Checking a proposed bound for a compass model in a field on an open chain of six sites

Each site has a spin ½ with Pauli matrices X, Y, Z, and a string is a product of these. A bound on the lowest eigenvalue E₀ is claimed by adding the numbered lines. Is the proof sound, and is the claim true?
  (a) H = X₁X₂ − 2Z₂Z₃ + X₃X₄ − 2Z₄Z₅ + X₅X₆ − 2Y₁ − Y₂ − Y₃ − Y₄ − Y₅ − 2Y₆
    (1) −2Y₁ ≥ −2
    (2) X₁X₂ − Y₂ − 2Z₂Z₃ ≥ −2, as when one string is ±1 the rest have mean 0
    (3) −Y₃ ≥ −1
    (4) X₃X₄ − Y₄ − 2Z₄Z₅ ≥ −√6, as these anticommute
    (5) −Y₅ ≥ −1
    (6) X₅X₆ − 2Y₆ ≥ −√5, as these anticommute
    Claim: E₀ ≥ −6 − √5 − √6
  (b) H = −2X₁X₂ − 3Y₂Y₃ − 3Z₃Z₄ − 3X₄X₅ − 2Z₅Z₆ − Z₁ − 2Z₂ − Z₃ − Z₄ − 2Z₅ − Z₆
    (1) −Z₁ ≥ −1
    (2) −2X₁X₂ − 2Z₂ − 3Y₂Y₃ ≥ −√17, as these anticommute
    (3) −Z₃ ≥ −1
    (4) −Z₄ ≥ −1
    (5) −3Z₃Z₄ − 3X₄X₅ ≥ −3√2, as these anticommute
    (6) −2Z₅ ≥ −2
    (7) −Z₆ ≥ −1
    (8) −2Z₅Z₆ ≥ −2
    Claim: E₀ ≥ −8 − 3√2 − √17
  (c) H = −2Z₁Z₂ − 2X₂X₃ − 2Z₃Z₄ − 2Y₄Y₅ − 2X₅X₆ − X₁ − X₂ − X₃ − X₄ − 2X₅ − X₆
    (1) −X₂ ≥ −1
    (2) −X₁ − 2Z₁Z₂ − 2X₂X₃ ≥ −3, as these anticommute
    (3) −X₃ ≥ −1
    (4) −X₄ − 2Z₃Z₄ − 2Y₄Y₅ ≥ −3, as these anticommute
    (5) −2X₅ ≥ −2
    (6) −X₆ ≥ −1
    (7) −2X₅X₆ ≥ −2
    Claim: E₀ ≥ −13

Proved bounds are rounded outwards (lower ones down, upper ones up). Percentages come from the rounded numbers as printed.

(a) Line by line:
(1) (−2Y₁)² = 4, so the minimum is −2.
(2) (X₁X₂ − Y₂ − 2Z₂Z₃)² = 6, so the minimum is −√6, not −2. It is reached where no one string is ±1.
(3) (−Y₃)² = 1, so the minimum is −1.
(4) (X₃X₄ − Y₄ − 2Z₄Z₅)² = 6, so the minimum is −√6.
(5) (−Y₅)² = 1, so the minimum is −1.
(6) (X₅X₆ − 2Y₆)² = 5, so the minimum is −√5.
The left sides add up to H. With line (2) corrected, the argument proves only E₀ ≥ −2 − √6 − 1 − √6 − 1 − √5 = −4 − √5 − 2√6 ≥ −11.1351, against the claimed −6 − √5 − √6 ≈ −10.6856.

For an upper bound, take these blocks side by side (unnormalized, with Z = 1 on ↑):
  6|↑↑↑⟩ + 3i|↑↑↓⟩ + 2i|↑↓↑⟩ − 5|↑↓↓⟩ + 5i|↓↑↑⟩ − 2|↓↑↓⟩ − 3|↓↓↑⟩ − 6i|↓↓↓⟩ on sites 1, 2 and 3, with ⟨Y₁⟩ = 36/37, ⟨Y₂⟩ = 27/37, ⟨X₃⟩ = 0, ⟨Y₃⟩ = 28/37, ⟨X₁X₂⟩ = −8/37, ⟨Z₂Z₃⟩ = 24/37
  6|↑↑↑⟩ + 5i|↑↑↓⟩ + 2i|↑↓↑⟩ − 3|↑↓↓⟩ + 3i|↓↑↑⟩ − 2|↓↑↓⟩ − 5|↓↓↑⟩ − 6i|↓↓↓⟩ on sites 4, 5 and 6, with ⟨X₄⟩ = 0, ⟨Y₄⟩ = 28/37, ⟨Y₅⟩ = 27/37, ⟨Y₆⟩ = 36/37, ⟨Z₄Z₅⟩ = 24/37, ⟨X₅X₆⟩ = −8/37
A term's mean is the product of its parts' means in the blocks. This gives ⟨H⟩ = −8/37 − 2·(24/37) − 2·(24/37) − 8/37 − 2·(36/37) − 27/37 − 28/37 − 28/37 − 27/37 − 2·(36/37) = −366/37 ≤ −9.8918. That does not contradict the claim.

On any set of mutually anticommuting strings P, Σ⟨P⟩² ≤ 1, because the operator Σ⟨P⟩P has the mean Σ⟨P⟩² and squares to that same number. These inequalities can be added with weights. The weighted sets
  3 × {X₁X₂, Y₁}
  2 × {X₁X₂, Z₂Z₃, Y₂}
  2 × {Z₂Z₃, X₃X₄, Y₃}
  2 × {X₃X₄, Z₄Z₅, Y₄}
  2 × {Z₄Z₅, X₅X₆, Y₅}
  3 × {X₅X₆, Y₆}
add up to 5⟨X₁X₂⟩² + 4⟨Z₂Z₃⟩² + 4⟨X₃X₄⟩² + 4⟨Z₄Z₅⟩² + 5⟨X₅X₆⟩² + 3⟨Y₁⟩² + 2⟨Y₂⟩² + 2⟨Y₃⟩² + 2⟨Y₄⟩² + 2⟨Y₅⟩² + 3⟨Y₆⟩² ≤ 14. By Cauchy–Schwarz, with each squared coupling divided by its coefficient in that sum,
  ⟨H⟩² ≤ 14·(1/5 + 4/4 + 1/4 + 4/4 + 1/5 + 4/3 + 1/2 + 1/2 + 1/2 + 1/2 + 4/3) = 3073/30,
so E₀ ≥ −10.1210. The claim is true, though its proof was not sound.

Hence −10.1210 ≤ E₀ ≤ −9.8918, a gap of 2.3% of the trial energy's depth below the spectrum's mean (at 0). Numerically (uncertified) E₀ ≈ −10.0413, so the upper bound has 65% of the slack.

(b) Line by line:
(1) (−Z₁)² = 1, so the minimum is −1.
(2) (−2X₁X₂ − 2Z₂ − 3Y₂Y₃)² = 17, so the minimum is −√17.
(3) (−Z₃)² = 1, so the minimum is −1.
(4) (−Z₄)² = 1, so the minimum is −1.
(5) (−3Z₃Z₄ − 3X₄X₅)² = 18, so the minimum is −3√2.
(6) (−2Z₅)² = 4, so the minimum is −2.
(7) (−Z₆)² = 1, so the minimum is −1.
(8) (−2Z₅Z₆)² = 4, so the minimum is −2.
The left sides add up to H. So the proof is sound, and E₀ ≥ −8 − 3√2 − √17 ≥ −16.3658.

For an upper bound, take these blocks side by side:
  4|↑↑↑⟩ − |↑↓↓⟩ + |↓↓↑⟩ on sites 1, 2 and 3, with ⟨Z₁⟩ = ⟨Z₃⟩ = 8/9, ⟨Z₂⟩ = 7/9, ⟨X₁X₂⟩ = ⟨Y₂Y₃⟩ = 4/9
  5|↑↑↑⟩ + |↓↓↑⟩ on sites 4, 5 and 6, with ⟨Z₄⟩ = ⟨Z₅⟩ = ⟨Z₅Z₆⟩ = 12/13, ⟨Z₆⟩ = 1, ⟨X₄X₅⟩ = 5/13
This gives ⟨H⟩ = −2·(4/9) − 3·(4/9) − 3·(8/9)·(12/13) − 3·(5/13) − 2·(12/13) − 8/9 − 2·(7/9) − 8/9 − 12/13 − 2·(12/13) − 1 = −1730/117 ≤ −14.7863.

Hence −16.3658 ≤ E₀ ≤ −14.7863, a gap of 11% of the trial energy's depth below the spectrum's mean (at 0). Numerically E₀ ≈ −14.8186, so the lower bound has 98% of the slack.

(c) Line by line:
(1) (−X₂)² = 1, so the minimum is −1.
(2) X₁ and X₂X₃ commute, and leave the cross term 2(−X₁)(−2X₂X₃) = 4X₁X₂X₃. The square is 9 + 4X₁X₂X₃, so the minimum is −√13, not −3.
(3) (−X₃)² = 1, so the minimum is −1.
(4) (−X₄ − 2Z₃Z₄ − 2Y₄Y₅)² = 9, so the minimum is −3.
(5) (−2X₅)² = 4, so the minimum is −2.
(6) (−X₆)² = 1, so the minimum is −1.
(7) (−2X₅X₆)² = 4, so the minimum is −2.
The left sides add up to H. With line (2) corrected, the argument proves only E₀ ≥ −1 − √13 − 1 − 3 − 2 − 1 − 2 = −10 − √13 ≥ −13.6056, against the claimed −13.

For an upper bound, start from the state with X₁ = X₂ = X₃ = X₄ = X₅ = X₆ = 1. With c = cos θ and s = sin θ, U = exp(iθG/2) has U†PU = cP + i·sPG if P anticommutes with G. Apply U in turn for
  G = Z₃Y₄, c₁ = 15/17, s₁ = 8/17
  G = Z₁Y₂, c₂ = 15/17, s₂ = 8/17
  G = Y₄Z₅, c₃ = 24/25, s₃ = −7/25
Only products of the fixed strings have nonzero means in the starting state, so ⟨Z₁Z₂⟩ = s₂ = 8/17, ⟨X₂X₃⟩ = c₁c₂ = 225/289, ⟨Z₃Z₄⟩ = s₁c₃ = 192/425, ⟨Y₄Y₅⟩ = −s₃ = 7/25, ⟨X₅X₆⟩ = ⟨X₅⟩ = c₃ = 24/25, ⟨X₁⟩ = ⟨X₂⟩ = c₂ = 15/17, ⟨X₃⟩ = c₁ = 15/17, ⟨X₄⟩ = c₁c₃ = 72/85, ⟨X₆⟩ = 1. This gives ⟨H⟩ = −2·(8/17) − 2·(225/289) − 2·(192/425) − 2·(7/25) − 2·(24/25) − 15/17 − 15/17 − 15/17 − 72/85 − 2·(24/25) − 1 ≤ −12.2959. That does not contradict the claim.

The weighted sets
  1 × {Z₁Z₂, X₁}
  1 × {Z₁Z₂, X₂}
  1 × {Z₁Z₂, X₂X₃}
  1 × {X₂X₃, Z₃Z₄}
  1 × {Z₃Z₄, X₃}
  1 × {Z₃Z₄, Y₄Y₅, X₄}
  2 × {Y₄Y₅, X₅}
  1 × {X₆}
  2 × {Y₄Y₅, X₅X₆}
add up to 3⟨Z₁Z₂⟩² + 2⟨X₂X₃⟩² + 3⟨Z₃Z₄⟩² + 5⟨Y₄Y₅⟩² + 2⟨X₅X₆⟩² + ⟨X₁⟩² + ⟨X₂⟩² + ⟨X₃⟩² + ⟨X₄⟩² + 2⟨X₅⟩² + ⟨X₆⟩² ≤ 11. By Cauchy–Schwarz,
  ⟨H⟩² ≤ 11·(4/3 + 4/2 + 4/3 + 4/5 + 4/2 + 1 + 1 + 1 + 1 + 4/2 + 1) = 2387/15,
so E₀ ≥ −12.6149. The claim is true, though its proof was not sound.

Hence −12.6149 ≤ E₀ ≤ −12.2959, a gap of 2.6% of the trial energy's depth below the spectrum's mean (at 0). Numerically E₀ ≈ −12.3352, so the lower bound has 88% of the slack.